A one-dimensional complex A₂B with contact forces

The real line holds two bosons A of mass 5 and charge −1 and one particle B of mass 4 and charge 1. H = Σpᵢ²/2mᵢ + Σgᵢⱼδ(xᵢ − xⱼ) over three pairs (ħ = 1), with the charges' products g(AA) = 1 and g(AB) = −1. Is A₂B stable, and where is the bottom E of its spectrum?

Decimal bounds, including those on the margin of stability, are rounded outwards (lower ones down, upper ones up). Percentages come from the printed bounds.

A pair of reduced mass μ has the cusp exp(−κ|x|), with κ = −μg: κ(AA) = −1 × 5/2 = −5/2 and κ(AB) = 1 × 20/9 = 20/9. So AB is bound at −½ × 20/9 × 1 = −10/9.

Hall–Post: the internal kinetic energy is the sum of the pairs' relative ones with weights (mᵢ + mⱼ)/14, and each weight divides that pair's energy. Dropping the AA repulsion leaves E ≥ −2 × (10/9)/(9/14) = −280/81 ≥ −3.4568.

Barta: E is at least the least Hψ/ψ of any positive ψ. The product ψ of the three cusps cancels every δ, and decays in each gap at the rate a = Σκ of the pairs spanning it. With vᵢ = −∂ᵢ ln ψ/mᵢ, the two orderings up to reflection have
ordering | a | v | Hψ/ψ = −Σ½mv²
AAB | −5/18, 40/9 | 1/18, −17/18, 10/9 | −5/648 − 1445/648 − 200/81 = −1525/324
ABA | −5/18, −5/18 | 1/18, 0, −1/18 | −5/648 − 5/648 = −5/324
The least value, in AAB, proves E ≥ −1525/324 ≥ −4.7068. The rate between A and AB is −5/18, so ψ is not normalizable and is no trial state.

The v need not be a gradient. Squaring ∂ᵢ + mᵢvᵢ proves E ≥ −max Σ½mv² whenever the separation speeds of two neighbours, before and after their exchange, add up to at least −2g: −2 for AA and 2 for AB. The optimum rounds to this, with v reversed and negated in mirror images.
ordering | v | Σ½mv²
AAB | 0, −0.6, 0.76 | 2.0552
ABA | −0.64, 0, 0.64 | 2.048
In AAB, for instance, AA has 2 × (−0.6) = −1.2 and AB has 1.36 + 0.64 = 2 with ABA. Hence E ≥ −2.0552.

For an upper bound, let the rate in a gap depend freely on the two groups that it separates: a = 1.4 for A–AB and 3.7 for B–A₂.
ordering | probability | v | Σ½mv² | contacts Σga
AAB | 0.4308 | −0.28, −0.46, 0.925 | 2.436 | 1.4 − 3.7 = −2.3
ABA | 0.5692 | −0.28, 0, 0.28 | 0.3920 | −1.4 − 1.4 = −2.8
The unrounded entries give E ≤ −1.3120, and sums of 3, 8 and 24 such functions, with identical particles told apart and then symmetrized, give −1.4603, −1.4916 and −1.4950 (0.77 s).

Against E ≤ −1.4950, relative gaps are 131% for Hall–Post, 215% for Barta and 37% for the unrounded v, whose bound is −2.0529 (7 ms). Dropping the AA repulsion lowers that to −2.427. Uncertified, the optimum's multipliers (and the trial state) give probability 0.680 (0.511) to AAB and 0.320 (0.489) to ABA, while ⟨δ⟩ is under 0.01 (0.43) for AA and 2.05 (1.71) for AB.

Thresholds are −10/9 for A + AB and 0 for B + A₂. So A₂B is stable, by at least 0.3838 and at most 0.9418, against A + AB.